A self-gravitating Bose mixture of 3 + 2 particles with masses 1 and 2

In the 3D continuum (ħ = 1), 3 bosons A of mass 1 and 2 bosons B of mass 2 attract through −g/r, with g = 1 for AA, 4 for BB and 2 for AB. Bound the lowest energy E at zero total momentum.

Final and intermediate bounds are rounded outwards (lower ones down, upper ones up). Gaps come from the printed bounds.

1. Sharing the kinetic energy. Give like pairs k = (pᵢ − pⱼ)/2, and unlike ones, with i in A, k = xpᵢ − ypⱼ, where x + y = 1. Each k is conjugate to its pair's separation, so if the kinetic energy is Σ ak², H is a sum of hydrogen atoms, each at least −g²/(4a). Let S and S′ be each species' sum of p², and ±Q its total momentum. Then Σ k² is (3S − Q²)/4 over AA, (2S′ − Q²)/4 over BB, and 2x²S + 3y²S′ + 2xyQ² over AB. Matching the kinetic energy fixes the three a. The best x below comes from a scan.
x = 1/2: 0.48(3S − Q²)/4 + 0.08(2S′ − Q²)/4 + 0.28(S/2 + 3S′/4 + Q²/2) = S/2 + S′/4,
so E ≥ −(3·1²/0.48 + 4²/0.08 + 6·2²/0.28)/4 = −8175/112 ≥ −73.00.
x = 2/3: (2/7)(3S − Q²)/4 + (2/7)(2S′ − Q²)/4 + (9/28)(8S/9 + S′/3 + 4Q²/9) = S/2 + S′/4,
so E ≥ −(3·1²/(2/7) + 4²/(2/7) + 6·2²/(9/28))/4 = −847/24 ≥ −35.30.
x = 0.74: (2124/12769)(3S − Q²)/4 + (4610/12769)(2S′ − Q²)/4 + (4375/12769)(1.0952S + 0.2028S′ + 0.3848Q²) = S/2 + S′/4,
so E ≥ −(3·1²/(2124/12769) + 4²/(4610/12769) + 6·2²/(4375/12769))/4 ≥ −33.10.

2. Local energy. For ψ > 0, E is at least the least Hψ/ψ (Barta). Take a product of e^(−cr) over pairs, with c = μg and μ the reduced mass. Every 1/r cancels, each pair leaves −c²/(2μ), and each angle leaves −w cos θ, with w the product of the corner's two c over its mass. Maximize each triangle's three angles together. With unit vectors eᵢ along the opposite sides, taken round the triangle, Σ wᵢ cos θᵢ = w₁w₂w₃(Σ 1/wᵢ² − |Σ eᵢ/wᵢ|²)/2. Drop the square, unless one 1/w outweighs the other two: then the maximum is on a line, the two larger w less the smallest. Here c = 1/2 for AA, 4 for BB and 4/3 for AB, and the pairs leave −3·(1/4) − 8 − 6·(4/3) = −67/4.
One triangle AAA: w = 1/4, 1/4, 1/4 give at most 3·(1/4)/2 = 0.375
Six triangles AAB: w = 2/3, 2/3, 8/9 give at most ((8/9)·(2/3)/(2/3) + (8/9)·(2/3)/(2/3) + (2/3)·(2/3)/(8/9))/2 ≤ 1.139
Three triangles ABB: w = 16/9, 8/3, 8/3 give at most ((8/3)·(8/3)/(16/9) + (8/3)·(16/9)/(8/3) + (8/3)·(16/9)/(8/3))/2 ≤ 3.778
So E ≥ −67/4 − 0.375 − 6·1.139 − 3·3.778 ≥ −35.30.

3. Product states. Any state bounds E from above, by −V²/(4T) after the best dilation, where V is its attraction and T its kinetic energy less the centre of mass's. N particles of mass m add N(1/m − 1/7)⟨p²⟩/2 to T. Clouds from e^(−ar) and e^(−br) have ⟨1/r₁₂⟩ = ab(a² + 3ab + b²)/(a + b)³, which is 5a/8 at a = b. For e^(−ar²/2) and e^(−br²/2) it's 2√(ab/(π(a + b))). T is 9/7 of an A's ⟨p²⟩ plus 5/14 of a B's.
With A in e^(−4r) and B in e^(−7r), T = (9/7)·16 + (5/14)·49 = 533/14 and V = 3·5·4/8 + 4·5·7/8 + 12·4·7·(4² + 3·4·7 + 7²)/11³ ≥ 62.613. So E ≤ −62.613²/(4·(533/14)) ≤ −25.74.
With A in e^(−2r²) and B in e^(−11r²/2), T = 1.5·((9/7)·4 + (5/14)·11) = 381/28 and V = (2/√π)(3·√2 + 4·√(11/2) + 12·√(44/15)) ≥ 38.563. So E ≤ −38.563²/(4·(381/28)) ≤ −27.32.

Result: −33.10 ≤ E ≤ −27.32. Relative to the trial state's total binding, 27.32, the gaps are 167% (shared kinetic energy at x = 1/2), 29.2% (shared kinetic energy at x = 2/3), 21.2% (shared kinetic energy at x = 0.74) and 29.2% (local energy). Alone, each species' energy is at least −N²(N − 1)mg²/16 (Hall–Post), or −9/8 − 8 in all, so mixing gains at least 18.19.

Second case. 3 bosons A of mass 1 and 2 bosons B of mass 2 attract through −g/r, with g = 1 for AA, 1 for BB and 1 for AB.

1. Sharing the kinetic energy.
x = 1/2: 0.48(3S − Q²)/4 + 0.08(2S′ − Q²)/4 + 0.28(S/2 + 3S′/4 + Q²/2) = S/2 + S′/4,
so E ≥ −(3·1²/0.48 + 1²/0.08 + 6·1²/0.28)/4 = −1125/112 ≥ −10.05.
x = 2/3: (2/7)(3S − Q²)/4 + (2/7)(2S′ − Q²)/4 + (9/28)(8S/9 + S′/3 + 4Q²/9) = S/2 + S′/4,
so E ≥ −(3·1²/(2/7) + 1²/(2/7) + 6·1²/(9/28))/4 = −49/6 ≥ −8.17.
x = 5/8: (124/361)(3S − Q²)/4 + (86/361)(2S′ − Q²)/4 + (112/361)(25S/32 + 27S′/64 + 15Q²/32) = S/2 + S′/4,
so E ≥ −(3·1²/(124/361) + 1²/(86/361) + 6·1²/(112/361))/4 ≥ −8.07.

2. Local energy. Here c = 1/2 for AA, 1 for BB and 2/3 for AB, and the pairs leave −3·(1/4) − 1/2 − 6·(1/3) = −13/4.
One triangle AAA: w = 1/4, 1/4, 1/4 give at most 3·(1/4)/2 = 0.375
Six triangles AAB: w = 1/3, 1/3, 2/9 give at most ((1/3)·(1/3)/(2/9) + (1/3)·(2/9)/(1/3) + (1/3)·(2/9)/(1/3))/2 ≤ 0.4723
Three triangles ABB: w = 4/9, 1/3, 1/3 give at most ((4/9)·(1/3)/(1/3) + (4/9)·(1/3)/(1/3) + (1/3)·(1/3)/(4/9))/2 ≤ 0.5695
So E ≥ −13/4 − 0.375 − 6·0.4723 − 3·0.5695 ≥ −8.17.

3. Product states. T is 9/7 of an A's ⟨p²⟩ plus 5/14 of a B's.
With A in e^(−5r) and B in e^(−7r), T = (9/7)·25 + (5/14)·49 = 695/14 and V = 3·5·5/8 + 5·7/8 + 6·5·7·(5² + 3·5·7 + 7²)/12³ ≥ 35.503. So E ≤ −35.503²/(4·(695/14)) ≤ −6.34.
With A in e^(−5r²/2) and B in e^(−9r²/2), T = 1.5·((9/7)·5 + (5/14)·9) = 405/28 and V = (2/√π)(3·√(5/2) + √(9/2) + 6·√(45/14)) ≥ 19.884. So E ≤ −19.884²/(4·(405/28)) ≤ −6.83.

Result: −8.07 ≤ E ≤ −6.83. Relative to the trial state's total binding, 6.83, the gaps are 47.1% (shared kinetic energy at x = 1/2), 19.6% (shared kinetic energy at x = 2/3), 18.2% (shared kinetic energy at x = 5/8) and 19.6% (local energy). Alone, each species' energy is at least −N²(N − 1)mg²/16 (Hall–Post), or −9/8 − 1/2 in all, so mixing gains at least 5.20.

Third case. 3 bosons A of mass 1 and 2 bosons B of mass 2 attract through −g/r, with g = 1 for AA, 1 for BB and 2 for AB.

1. Sharing the kinetic energy.
x = 1/2: 0.48(3S − Q²)/4 + 0.08(2S′ − Q²)/4 + 0.28(S/2 + 3S′/4 + Q²/2) = S/2 + S′/4,
so E ≥ −(3·1²/0.48 + 1²/0.08 + 6·2²/0.28)/4 = −2925/112 ≥ −26.12.
x = 2/3: (2/7)(3S − Q²)/4 + (2/7)(2S′ − Q²)/4 + (9/28)(8S/9 + S′/3 + 4Q²/9) = S/2 + S′/4,
so E ≥ −(3·1²/(2/7) + 1²/(2/7) + 6·2²/(9/28))/4 = −133/6 ≥ −22.17.

2. Local energy. Here c = 1/2 for AA, 1 for BB and 4/3 for AB, and the pairs leave −3·(1/4) − 1/2 − 6·(4/3) = −37/4.
One triangle AAA: w = 1/4, 1/4, 1/4 give at most 3·(1/4)/2 = 0.375
Six triangles AAB: w = 2/3, 2/3, 8/9 give at most ((8/9)·(2/3)/(2/3) + (8/9)·(2/3)/(2/3) + (2/3)·(2/3)/(8/9))/2 ≤ 1.139
Three triangles ABB: w = 16/9, 2/3, 2/3 give at most ((16/9)·(2/3)/(2/3) + (16/9)·(2/3)/(2/3) + (2/3)·(2/3)/(16/9))/2 ≤ 1.903
So E ≥ −37/4 − 0.375 − 6·1.139 − 3·1.903 ≥ −22.17.

3. Product states. T is 9/7 of an A's ⟨p²⟩ plus 5/14 of a B's.
With A in e^(−7r) and B in e^(−10r), T = (9/7)·49 + (5/14)·100 = 691/7 and V = 3·5·7/8 + 5·10/8 + 12·7·10·(7² + 3·7·10 + 10²)/17³ ≥ 80.755. So E ≤ −80.755²/(4·(691/7)) ≤ −16.51.
With A in e^(−3r²) and B in e^(−11r²/2), T = 1.5·((9/7)·6 + (5/14)·11) = 489/28 and V = (2/√π)(3·√3 + √(11/2) + 12·√(66/17)) ≥ 35.189. So E ≤ −35.189²/(4·(489/28)) ≤ −17.72.

Result: −22.17 ≤ E ≤ −17.72. Relative to the trial state's total binding, 17.72, the gaps are 47.4% (shared kinetic energy at x = 1/2), 25.1% (shared kinetic energy at x = 2/3) and 25.1% (local energy). Alone, each species' energy is at least −N²(N − 1)mg²/16 (Hall–Post), or −9/8 − 1/2 in all, so mixing gains at least 16.09.